8 + 7 unequal charges on the sphere S² with the Yukawa repulsion exp(−2r)/r

15 classical particles lie on the unit sphere in ℝ³: 8 of kind A with charge q = 1 and 7 of kind B with charge q = 4. A pair at chord distance r has the energy qq′ times exp(−2r)/r. Enclose the lowest total energy E₀.

Bounds are rounded outwards (lower ones down, upper ones up). Unless stated otherwise, gaps come from the printed bounds, and shares of the gap are rounded so that they add up.

Write exp(−2r)/r as f(t), with t = x·y = 1 − r²/2. The zonal polynomials of S² are P₁ = t, P₂ = (3t² − 1)/2, P₃ = (5t³ − 3t)/2, P₄ = (35t⁴ − 30t² + 3)/8, … By the addition theorem, Σ_ij z_i z_j P_k(t_ij) ≥ 0 for any weights z.

First take z = q. Then any h = Σ c_k P_k ≤ f with c₁, c₂, … ≥ 0 gives E₀ ≥ [1296c₀ − 120h(1)]/2, as Σq = 36 and Σq² = 120. That is the Delsarte–Yudin problem for M = 54/5 ≈ 10.8 equal particles. If their low multipoles vanished, a particle's partners would have Σ t^j = M⟨t^j⟩ − 1, with the uniform average ⟨t^j⟩, that is −1, 2.6, −1, 1.16, −1, … The best h of degree m touches f at the nodes t of their Gauss or Radau rule, with weights w, and proves 60 Σ w f. The table uses the unrounded t and w.
m | t (w) | f(t) | lower bound
1 | −0.102 (9.8) | 0.03458 | 20.3
2 | −1 (2.35), 2/11 (7.45) | 0.009158, 0.06053 | 28.33
3 | −0.654 (4.46), 0.360 (5.34) | 0.01447, 0.09194 | 33.30
4 | −1 (0.77), −1/2 (4.27), 2/5 (4.76) | 0.009158, 0.01807, 0.1021 | 34.21

A single h touches f at the same t for all pairs, whatever their charges. Instead give pairs of the kinds a and b their own h_ab = c_ab + Σ G_k[a, b] P_k ≤ f. If the matrices G_k are positive semidefinite, each multipole term T_k = ½ Σ_ij q_i q_j G_k[a_i, a_j] P_k(t_ij) is nonnegative, and E is a constant plus Σ_pairs qq′(f − h_ab) + Σ T_k. A certificate of degree 4, checked in interval arithmetic, is
h_AA = 0.112597 + 0.25067 P₁ + 0.23436 P₂ + 0.17348 P₃ + 0.08635 P₄
h_AB = 0.103915 + 0.19244 P₁ + 0.15514 P₂ + 0.08543 P₃ + 0.02797 P₄
h_BB = 0.088277 + 0.14774 P₁ + 0.1027 P₂ + 0.04315 P₃ + 0.00906 P₄
The G_k pass an exact positivity test, with determinants 8.3×10⁻⁷, 3.5×10⁻⁷, 0.00019, 1.0×10⁻⁸. The constant is qq′c_ab for each pair, less ½q² Σ_k G_k[a, a] for each particle:
E₀ ≥ 28 × 0.112597 + 224 × 0.103915 + 336 × 0.088277 − 4 × 0.74486 − 56 × 0.30265 = 36.162908.

Semidefinite programs give the best certificates. The middle columns are the dual optimum's nearest shell with at least 0.05 partners, as t (partners), and are uncertified.
degree | A around A | A around B | B around B | lower bound | seconds
1 | 0.031 (7) | −0.054 (8) | −0.144 (6) | 20.4 | 0.08
2 | 0.371 (6.18) | 0.251 (5.69) | 0.115 (4.73) | 28.78 | 0.1
4 | 0.705 (3.57) | 0.514 (3.13) | 0.285 (3.48) | 36.164 | 0.2
5 | 0.76 (2.12) | 0.536 (3.42) | 0.273 (3.34) | 36.671 | 0.2
6 | 0.762 (1.63) | 0.549 (3.56) | 0.276 (3.12) | 36.814 | 0.3
10 | 0.753 (0.81) | 0.564 (3.93) | 0.309 (2.31) | 37.039 | 0.5
18 | 0.752 (0.81) | 0.564 (3.94) | 0.309 (2.31) | 37.039 | 1.0

The best of 800 numerical descents (point group Cs) has its nearest pairs in these ranges (up to four in a row).
pairs | t (partners) | energy of all such pairs
A around A | 0.79 to 0.75 (1.25), 0.33 (0.5), 0.24 (0.5), 0.01 to −0.06 (1.25) | 2.7188
A around B | 0.62 to 0.56 (2.86), 0.49 to 0.47 (0.57), 0.25 (0.29), −0.01 to −0.05 (0.57) | 18.8009
B around B | 0.34 to 0.29 (2.57), −0.26 to −0.38 (2.29), −0.76 (0.57), −1 (0.57) | 15.6625
So 37.039 ≤ E₀ ≤ 37.183. Relative to the upper bound, the gap is 8.0% with a single h of degree 4, and with matrices 45% at degree 1, 23% at 2, 2.7% at 4, 1.4% at 5, 0.99% at 6, 0.39% at 10 and 0.39% at 18.

From unrounded values, the last gap comes from f − h on AB pairs (35%), T₇ (10%), f − h on AA pairs (8%), T₅ (8%) and other terms, each no larger (39% in all). In the degree-18 certificate, the top eigenvectors of G₁, G₂, …, times the charges, weight a B 2.85, 2.38, 1.77, 1.07, 0.3, −0.53, −1.37 times as much as an A, against the charge ratio 4.